Forces and potentials from energy bounds for ¹Σ⁺ and ³Σ⁺ in CHeH⁷⁺ (line, R = 0.5 bohr)

Two electrons move in the continuum around fixed nuclei: C, H and He lie on a line in that order, with spacing R, where R = 0.5. In atomic units Ĥ = h₁ + h₂ + 1/r₁₂, with h = −∇²/2 − 6/r_C − 1/r_H − 2/r_He. Energies omit the nuclear repulsion, 2/0.5 + 6/0.5 + 12/1 = 28. The point group is C∞v, of whose rotations about the z axis only multiples of 45° are used to sort the states. In each of the sectors ¹Σ⁺ (totally symmetric) and ³Σ⁺, the levels are E₀ ≤ E₁ ≤ …, with each multiplet counted once. What does an enclosure of E₀ prove about the exact state?

Bounds are rounded outwards (lower ones and ρ down, upper ones up), and the factor 2λ + 2c − s is rounded up. Relative widths come from the printed numbers.

Certified lower bounds on the levels of h include −22.050 (1σ), −10.317 (2σ), −6.854 (3σ) and −5.655 (4σ). Their sums bound the levels of Ĥ, as the repulsion is positive. Bazley's projection, 1/r₁₂ ≥ (Q r₁₂ Q)⁻¹ with Q spanned by the pairs of 38 orbitals, restores part of it:

sector | some low configurations without repulsion | Bazley's E₀ ≥ | Bazley's E₁ ≥
¹Σ⁺ | (1σ)² −44.100, 1σ 2σ −32.367, 1σ 3σ −28.904 | −40.851 | −30.863
³Σ⁺ | 1σ 2σ −32.367, 1σ 3σ −28.904, 1σ 4σ −27.705 | −31.057 | −27.670

A normalized ψ of K correlated Gaussians has λ = ⟨Ĥ⟩ and r = (Ĥ − λ)ψ. Even with half its kinetic energy, h is certified to stay above −43. So with T the electrons' kinetic energy and any s > 0, Ĥ + c ≥ (T + s)/2 for c = 86 + s/2. Given ρ ≤ E₁ and μ ≥ ⟨r|(Ĥ + c)⁻¹|r⟩, the weighted Temple inequality bounds λ − E₀ by ε = μ(ρ + c)/(ρ − λ). Where Bazley's bound on E₀ is closer, ε is the distance to that. The part χ of ψ orthogonal to the exact state lies above ρ and has ⟨χ|Ĥ − E₀|χ⟩ ≤ ε, so ‖χ‖² ≤ b = ε/(ρ − λ) and ⟨χ|T|χ⟩ ≤ τ = 2ε + (2λ + 2c − s)b. By hydrogen's inequality ⟨χ|1/r|χ⟩ ≤ ‖χ‖‖∇χ‖, its 1/r₁₂ is at most √(bτ), and its Σ1/r over both electrons twice that. For an operator A ≥ 0, √⟨A⟩ obeys the triangle inequality, so the exact mean lies between the two values (√⟨ψ|A|ψ⟩ ± √⟨χ|A|χ⟩)², once the larger is divided by 1 − b. Each step is rounded outwards, with μ covering the rounding of λ, and each ± has one more unit in its last digit for the rounding of the root before it.

¹Σ⁺ has ρ = −30.87, s = 20 and c = 96. Some smaller bases give:

K | λ | μ | ε | b | τ | √(T in ψ) ± √τ | exact T
16 | −40.506 | 0.0156 | 0.106 | 0.0111 | 1.23 | 5.69 ± 1.12 | [20, 47]
32 | −40.5117 | 0.00193 | 0.0131 | 0.00136 | 0.150 | 5.685 ± 0.389 | [28.0, 37.0]
64 | −40.512361 | 0.000146 | 0.000987 | 0.000103 | 0.0114 | 5.685 ± 0.108 | [31.1, 33.6]

At K = 128 (7.9 s), λ = −40.5124097 and μ = 9.28×10⁻⁶. Rounding up, ε = 0.0000627, b = 0.0000627/9.6424097 = 6.51×10⁻⁶, τ = 2·0.0000627 + 90.98·6.51×10⁻⁶ = 0.000718 and √(bτ) = 6.84×10⁻⁵.

A | mean in ψ | its root ± √(bound in χ) | exact mean | relative width
T | 32.32005 | 5.6851 ± 0.0269 | [32.01, 32.63] | 1.9%
1/r₁₂ | 3.426478 | 1.85107 ± 0.00829 | [3.395, 3.458] | 1.8%
Σ1/r_C | 11.32641 | 3.3655 ± 0.0118 | [11.24, 11.41] | 1.5%
Σ1/r_H | 4.16744 | 2.0414 ± 0.0118 | [4.119, 4.216] | 2.3%
Σ1/r_He | 2.06652 | 1.4375 ± 0.0118 | [2.032, 2.101] | 3.3%

³Σ⁺ has ρ = −27.67, s = 20 and c = 96. Some smaller bases give:

K | λ | μ | ε | b | τ | √(T in ψ) ± √τ | exact T
32 | −31.032 | 0.0104 | 0.025 | 0.00744 | 0.868 | 4.880 ± 0.933 | [15, 35]
64 | −31.0362 | 0.00113 | 0.0208 | 0.00618 | 0.721 | 4.880 ± 0.851 | [16, 34]
128 | −31.03666 | 0.000107 | 0.00218 | 0.000648 | 0.0756 | 4.881 ± 0.276 | [21.2, 26.7]

At K = 256 (29 s), λ = −31.036699 and μ = 1.31×10⁻⁵. Rounding up, ε = 0.000266, b = 0.000266/3.366699 = 7.91×10⁻⁵, τ = 2·0.000266 + 109.93·7.91×10⁻⁵ = 0.00923 and √(bτ) = 0.000855.

A | mean in ψ | its root ± √(bound in χ) | exact mean | relative width
T | 23.81941 | 4.8805 ± 0.0962 | [22.8, 24.8] | 8.4%
1/r₁₂ | 1.28473 | 1.1335 ± 0.0294 | [1.21, 1.36] | 12%
Σ1/r_C | 7.48814 | 2.7364 ± 0.0415 | [7.26, 7.72] | 6.1%
Σ1/r_H | 4.45006 | 2.1095 ± 0.0415 | [4.27, 4.63] | 8.1%
Σ1/r_He | 3.38096 | 1.8387 ± 0.0415 | [3.22, 3.54] | 9.5%

The total energy E is E₀ ∈ [λ − ε, λ] plus the centres' own 28. The virial theorem gives the force on a uniform stretch, −R dE/dR = E + ⟨T⟩:

state | E | E + ⟨T⟩ | dE/dR | the frame tends to
¹Σ⁺ | [−12.5125, −12.5124] | [19.4975, 20.1176] | [−40.3, −38.9] | expand
³Σ⁺ | [−3.0370, −3.0366] | [19.7630, 21.7634] | [−43.6, −39.5] | expand

The exact means are ordered as follows.
T: ³Σ⁺ < ¹Σ⁺
1/r₁₂: ³Σ⁺ < ¹Σ⁺
Σ1/r_C: ³Σ⁺ < ¹Σ⁺
Σ1/r_H: ¹Σ⁺ < ³Σ⁺
Σ1/r_He: ¹Σ⁺ < ³Σ⁺